Levels of a power-law potential in two dimensions, bounded by its classical partition function

In the continuum in two dimensions, H = −∇² + V(r) (ħ = 1, mass ½), with V(r) = r^(2/3). Bound the lowest level E for |m| = 0, 1, 2, 3, 5, 7 and 8, from integrals of the Boltzmann factor e^(−tV). Errors, in brackets, are relative to the kinetic energy.

Bounds are rounded outwards (lower ones down, upper ones up). Errors come from the printed numbers, unless stated otherwise.

Dividing out r^|m| makes each of these levels a ground state in D = 2 + 2|m| dimensions. There the classical partition function is Z = cJ/t^(D/2), with J = ∫r^(D−1) e^(−tV) dr and c = 2^(1−D)/Γ(D/2). Golden–Thompson gives e^(−tE) ≤ Z for every t (Symanzik's bound). One can instead bound the kinetic energy by the density's entropy (log-Sobolev), and then use Gibbs' variational principle. That raises the bound to E ≥ (D ln(e/2) − ln Z)/t, which is exact for an oscillator. For comparison, Hardy's inequality gives E ≥ min[V + 0.25(D − 2)²/r²]. From above, ψ = e^(−tV/2) has the energy ⟨V⟩ + 0.25t²⟨V′²⟩, where V′ = 2/(3r^(1/3)). Integrals are enclosed in interval arithmetic, and errors are measured from the middle of a validated node count's interval.

For m = 0, D = 2, c = 1/2, J = 3Γ(3)/(2t³) and 1.6031 < E < 1.6032, with a kinetic energy near 0.401.
- Symanzik, at t = 3: J ≈ 0.1111 and ln Z ≈ −3.989, so E ≥ 1.329 (68%).
- Log-Sobolev, at t = 2.6: J ≈ 0.17069, so tE is at least about 0.6137 + 3.4166, and E ≥ 1.550 (13%). Numerically, Gibbs' step causes 85% of the unrounded error.
- The trial state, at t = 2.1: ⟨V⟩ ≈ 1.4286 and ⟨V′²⟩ ≈ 0.466667, so E ≤ 1.944 (85%).

The log-Sobolev bound in the other sectors:
|m| | c | t | J | ln Z | lower
1 | 1/8 | 3.4 | 0.11652 | −6.6767 | 2.324 (7.8%)
2 | 1/64 | 4.1 | 0.18474 | −10.0806 | 2.907 (5.5%)
3 | 1/768 | 4.7 | 0.51531 | −13.4970 | 3.394 (4.2%)
5 | 1/245760 | 5.7 | 13.226 | −20.2727 | 4.202 (2.9%)
7 | 1/165150720 | 6.6 | 830.87 | −27.2965 | 4.879 (2.2%)
8 | 1/5284823040 | 6.9 | 13576 | −30.2557 | 5.185 (2.0%)

The other two lower bounds, the trial state's upper bound, and the true level with its uncertified kinetic energy:
|m| | Hardy | Symanzik | trial state | E between | ⟨T⟩
1 | 1.754 (104%) | 1.994 (63%) | 2.598 (38%) | 2.3705 and 2.3706 | 0.593
2 | 2.481 (63%) | 2.494 (62%) | 3.131 (25%) | 2.9478 and 2.9479 | 0.737
3 | 3.039 (46%) | 2.911 (61%) | 3.588 (18%) | 3.4299 and 3.4300 | 0.857
5 | 3.92 (30%) | 3.60 (60%) | 4.37 (13%) | 4.2330 and 4.2331 | 1.06
7 | 4.64 (22%) | 4.18 (59%) | 5.02 (9.2%) | 4.9065 and 4.9066 | 1.23
8 | 4.96 (19%) | 4.44 (59%) | 5.32 (8.4%) | 5.2108 and 5.2109 | 1.30

Hardy beats Symanzik for |m| = 3, 5, 7 and 8, but never beats log-Sobolev here.